Glauber dynamics of the three-state Potts model on the ruby lattice 3.4.6.4

Every site of the ruby lattice 3.4.6.4 (each site has 2 hexagon bonds and 2 triangle bonds) has a colour a, b or c. A configuration's weight has a factor 1/2 per hexagon bond with equal colours, 2/3 per triangle bond with equal colours and 2 per a. At rate 1 each site is redrawn given the rest. Bound the generator's least nonzero decay rate Δ, for all large periodic systems whose sides are multiples of 6 cells.

All bounds and ranges are rounded outwards (lower limits down, upper ones up). The percentage width comes from the printed bounds.

Dobrushin's bound. A one-site difference between two coupled copies heals at rate 1. It spreads to a neighbour no faster than its influence, the total variation by which it changes that neighbour's law. So Δ ≥ 1 − Σ influence. Throughout, outside neighbours are treated as independent, even if shared or adjacent, which only adds cases. A site's law, as one neighbour (the partner) changes, with one row for each value of its odds, up to symmetry:
other neighbours | odds a:b:c without the partner | odds if the partner is a, b, c | influence
hexagon bond:
hexagon a, triangle ab | 2:2:3 | 1:2:3, 2:1:3, 4:4:3 | 5/22
hexagon a, triangle aa | 4:9:9 | 2:9:9, 8:9:18, 8:18:9 | 9/35
hexagon b, triangle aa | 16:9:18 | 8:9:18, 32:9:36, 16:9:9 | 297/1190
hexagon b, triangle ac | 8:3:4 | 4:3:4, 16:3:8, 8:3:2 | 36/143
hexagon b, triangle ab | 4:1:3 | 2:1:3, 8:1:6, 8:2:3 | 11/39
hexagon b, triangle cc | 36:9:8 | 18:9:8, 72:9:16, 36:9:4 | 774/3395
hexagon b, triangle bc | 6:1:2 | 3:1:2, 12:1:4, 6:1:1 | 1/4
hexagon b, triangle bb | 18:2:9 | 9:2:9, 18:1:9, 36:4:9 | 279/980
triangle bond:
hexagon aa, triangle b | 3:4:6 | 1:2:3, 9:8:18, 3:4:4 | 58/385
hexagon aa, triangle a | 1:3:3 | 2:9:9, 1:2:3, 1:3:2 | 1/6
hexagon bc, triangle a | 8:3:3 | 16:9:9, 8:2:3, 8:3:2 | 32/221
hexagon bc, triangle b | 12:2:3 | 8:2:3, 36:4:9, 6:1:1 | 7/52
hexagon bb, triangle a | 16:3:12 | 32:9:36, 8:1:6, 16:3:8 | 368/2079
hexagon bb, triangle c | 24:3:8 | 16:3:8, 12:1:4, 72:9:16 | 392/2619
hexagon bb, triangle b | 12:1:6 | 8:1:6, 18:1:9, 12:1:4 | 44/255
With the largest influences rounded up, 1 − (2·279/980 + 2·0.1771) gives Δ ≥ 0.0764.

Pairs. Minus the generator is a sum H of projectors hₓ = 1 − (conditional average over site x), which commute unless adjacent, so H² ≥ H + Σ{h,h′} over bonds. Also {h,h′} ≥ −c(h + h′), with c the two sites' maximal correlation given the rest. The largest distinct values:
bond | their odds without each other | joint weights | c²
hexagon | 9:4:9, 18:2:9 | [[162,36,162], [144,8,72], [324,36,81]] | 0.0711
hexagon | 4:1:3, 4:1:3 | [[16,8,24], [8,1,6], [24,6,9]] | 0.0764
hexagon | 4:1:3, 18:2:9 | [[72,16,72], [36,2,18], [108,12,27]] | 0.0767
hexagon | 18:2:9, 18:2:9 | [[324,72,324], [72,4,36], [324,36,81]] | 0.0770
triangle | 3:1:3, 16:3:12 | [[32,9,36], [16,2,12], [48,9,24]] | 0.0290
triangle | 16:3:12, 16:3:12 | [[256,72,288], [72,9,54], [288,54,144]] | 0.0304
triangle | 16:3:12, 12:1:6 | [[64,8,48], [18,1,9], [72,6,24]] | 0.0295
triangle | 12:1:6, 12:1:6 | [[144,18,108], [18,1,9], [108,9,36]] | 0.0286
So c ≤ 0.2775 on hexagon bonds and 0.1744 on triangle bonds. Then 1 − (2·0.2775 + 2·0.1744) gives Δ ≥ 0.0962.

Clusters. A semidefinite program shares the products in H² among the connected sets of k sites, so that each set's Σb{h,h′} + Σah is ≥ 0 for every boundary. Then Δ ≥ 1 − Σa, summed over the sets that contain a site.
k | shapes | boundary cases | Δ ≥ (each a constant) | Δ ≥ (each a depends on the neighbours) | unknowns in the latter | seconds
2 | 2 | 342 | 0.0964 | 0.214 | 108 | 0.6

Upper bound. Δ ≤ ⟨H²⟩/⟨H⟩ for any test function. Take Σεₓuₓ, with u = 1, 0, 0 on a, b, c and ε having phases in multiples of π/3 whose differences have mean cosine −1 on hexagon bonds and −1/2 on triangle bonds (averaging over the pattern's symmetric images gives every such bond that mean). With dₓ = hₓuₓ, the ratio is 1 + 2Σ_bonds Re(ε*ε′)⟨dd′⟩/Σ_sites |ε|²⟨d²⟩. Each average lies between its extremes over all boundary conditions of a surrounding patch:
patch | ⟨d²⟩ | ⟨dd′⟩ hexagon | ⟨dd′⟩ triangle | Δ ≤
8 sites (0.07 s) | 0.187 to 0.223 | 0.038 to 0.0503 | 0.0214 to 0.0299 | 0.564
10 sites (0.1 s) | 0.193 to 0.221 | 0.0392 to 0.0495 | 0.0224 to 0.0295 | 0.544
12 sites (0.5 s) | 0.196 to 0.22 | 0.0402 to 0.0486 | 0.0233 to 0.0291 | 0.529
Per cell, the last is 1 + (−12·0.0402 − 6·0.0233)/(6·0.22). So 0.214 ≤ Δ ≤ 0.529, a width of 60% of the upper bound.